A one-dimensional cluster A₃B₃ with contact forces

The real line holds three bosons A of mass 5 and three bosons B of mass 1. H = Σpᵢ²/2mᵢ + Σgᵢⱼδ(xᵢ − xⱼ) over 15 pairs (ħ = 1), where g(AA) = 1, g(AB) = −2 and g(BB) = −1. Is A₃B₃ stable, and where is the bottom E of its spectrum?

Decimal bounds, including those on the margin of stability, are rounded outwards (lower ones down, upper ones up). Percentages come from the printed bounds.

A pair of reduced mass μ has the cusp exp(−κ|x|), with κ = −μg: κ(AA) = −1 × 5/2 = −5/2, κ(AB) = 2 × 5/6 = 5/3 and κ(BB) = 1 × 1/2 = 1/2. So AB is bound at −½ × 5/3 × 2 = −5/3 and B₂ is bound at −½ × 1/2 × 1 = −1/4.

Hall–Post: the internal kinetic energy is the sum of the pairs' relative ones with weights (mᵢ + mⱼ)/18, and each weight divides that pair's energy. Dropping the AA repulsion leaves E ≥ −9 × (5/3)/(1/3) − 3 × (1/4)/(1/9) = −207/4 = −51.7500.

Barta: E is at least the least Hψ/ψ of any positive ψ. The product ψ of the 15 cusps cancels every δ, and decays in each gap at the rate a = Σκ of the pairs spanning it. With vᵢ = −∂ᵢ ln ψ/mᵢ, the ten orderings up to reflection have
ordering | a | v | Hψ/ψ = −Σ½mv²
AAABBB | 0, 5, 15, 11, 6 | 0, −1, −2, 4, 5, 6 | −51
AABABB | 0, 5, 13/3, 11, 6 | 0, −1, 2/3, −4/3, 5, 6 | −113/3
AABBAB | 0, 5, 13/3, 8/3, 6 | 0, −1, 2/3, 5/3, −2/3, 6 | −209/9
AABBBA | 0, 5, 13/3, 8/3, 0 | 0, −1, 2/3, 5/3, 8/3, 0 | −23/3
ABAABB | 0, 8/3, 13/3, 11, 6 | 0, −8/3, −1/3, −4/3, 5, 6 | −349/9
ABABAB | 0, 8/3, 13/3, 8/3, 6 | 0, −8/3, −1/3, 5/3, −2/3, 6 | −73/3
ABABBA | 0, 8/3, 13/3, 8/3, 0 | 0, −8/3, −1/3, 5/3, 8/3, 0 | −79/9
ABBAAB | 0, 8/3, 13/3, 8/3, 6 | 0, −8/3, −5/3, 1/3, −2/3, 6 | −73/3
BAAABB | 6, 8/3, 13/3, 11, 6 | −6, 2/3, −1/3, −4/3, 5, 6 | −163/3
BAABAB | 6, 8/3, 13/3, 8/3, 6 | −6, 2/3, −1/3, 5/3, −2/3, 6 | −359/9
The least value, in BAAABB, proves E ≥ −163/3 ≥ −54.3334. The rate between A and A₂B₃ is 0, so ψ is not normalizable and is no trial state.

The v need not be a gradient. Squaring ∂ᵢ + mᵢvᵢ proves E ≥ −max Σ½mv² whenever the separation speeds of two neighbours, before and after their exchange, add up to at least −2g: −2 for AA, 4 for AB and 2 for BB. The optimum rounds to this, with v reversed and negated in mirror images.
ordering | v | Σ½mv²
AAABBB | 0, −0.56, −1.56, 2.55, 3.55, 4.55 | 26.77175
AABABB | −0.45, −1.45, 0.16, 0.05, 4.06, 5.06 | 26.82515
AABBAB | −0.75, −1.75, 0.18, 1.18, 1.17, 5.21 | 26.7692
AABBBA | −0.95, −1.95, 0.21, 1.21, 2.21, 2.17 | 26.7309
ABAABB | −1.28, −1.93, 0.46, −0.54, 3.9, 4.9 | 26.82645
ABABAB | −1.61, −2.31, −0.24, 1.41, 0.97, 5.3 | 26.6836
ABABBA | −1.81, −2.42, −0.58, 1.42, 2.42, 2.09 | 26.8161
ABBAAB | −1.81, −2.11, −1.11, 1.24, 0.24, 4.85 | 26.7816
BAAABB | −3.88, 0.77, −0.23, −1.23, 3.19, 4.19 | 26.79005
BAABAB | −4.65, 0.05, −0.95, 1.05, 0.63, 4.93 | 26.7697
In BAAABB, for instance, BA has 4.65 − 0.65 = 4 with ABAABB, AA has 2 × (−1) = −2, AB has 4.42 − 0.42 = 4 with BAABAB and BB has 2 × 1 = 2. Hence E ≥ −26.82645.

For an upper bound, let the rate in a gap depend freely on the two groups that it separates: a = 5.3 for A–A₂B₃, 5.1 for B–A₃B₂, 9.8 for A₂–AB₃, 7.4 for AB–A₂B₂, 9.5 for B₂–A₃B, 13.2 for A₃–B₃ and 8.8 for A₂B–AB₂.
ordering | probability, rounded to sum to 1 | v | Σ½mv² | contacts Σga
AAABBB | 0.0487 | −1.06, −0.9, −0.68, 3.7, 4.4, 5.1 | 35.52 | 5.3 + 9.8 − 26.4 − 9.5 − 5.1 = −25.9
AABABB | 0.0731 | −1.06, −0.9, 1, −0.14, 4.4, 5.1 | 28.07 | 5.3 − 19.6 − 17.6 − 19 − 5.1 = −56
AABBAB | 0.0938 | −1.06, −0.9, 1, 1.4, 0.46, 5.1 | 19.85 | 5.3 − 19.6 − 8.8 − 14.8 − 10.2 = −48.1
AABBBA | 0.0902 | −1.06, −0.9, 1, 1.4, 2.1, 1.06 | 11.33 | 5.3 − 19.6 − 8.8 − 7.4 − 10.6 = −41.1
ABAABB | 0.0967 | −1.06, −2.1, −0.28, −0.14, 4.4, 5.1 | 27.94 | −10.6 − 14.8 + 8.8 − 19 − 5.1 = −40.7
ABABAB | 0.1242 | −1.06, −2.1, −0.28, 1.4, 0.46, 5.1 | 19.72 | −10.6 − 14.8 − 17.6 − 14.8 − 10.2 = −68
ABABBA | 0.1195 | −1.06, −2.1, −0.28, 1.4, 2.1, 1.06 | 11.20 | −10.6 − 14.8 − 17.6 − 7.4 − 10.6 = −61
ABBAAB | 0.1242 | −1.06, −2.1, −1.4, 0.28, 0.46, 5.1 | 19.72 | −10.6 − 7.4 − 17.6 + 7.4 − 10.2 = −38.4
BAAABB | 0.1005 | −5.1, −0.46, −0.28, −0.14, 4.4, 5.1 | 36.46 | −10.2 + 7.4 + 8.8 − 19 − 5.1 = −18.1
BAABAB | 0.1291 | −5.1, −0.46, −0.28, 1.4, 0.46, 5.1 | 28.24 | −10.2 + 7.4 − 17.6 − 14.8 − 10.2 = −45.4
The unrounded entries give E ≤ −22.7760, and sums of 3, 8 and 24 such functions, which lack in–out correlation between identical particles, give −23.1742, −23.3470 and −23.4670 (1.5 s).

Against E ≤ −23.4670, relative gaps are 121% for Hall–Post, 132% for Barta and 14% for the unrounded v, whose bound is −26.7788 (40 ms). Dropping the AA repulsion lowers that to −32.597. Uncertified, the optimum's multipliers (and the trial state) give probability 0.167 (0.142) to BAABAB, 0.091 (0.123) to ABBAAB and 0.096 (0.123) to ABABAB, the trial state's three likeliest orderings, while ⟨δ⟩ is 1.04 (2.03) for AA, 2.78 (2.60) for AB and 2.19 (2.08) for BB.

The same bound on the fragments gives thresholds of at least −17.4685 for A + A₂B₃, at least −14.8857 for B + A₃B₂, at least −11.3075 for AB + A₂B₂, at least −8.4040 for A₂ + AB₃, at least −8.3994 for A₂B + AB₂, at least −6.4393 for B₂ + A₃B and −1 for A₃ + B₃. So A₃B₃ is stable, by at least 5.9985, or about 26% of |E|.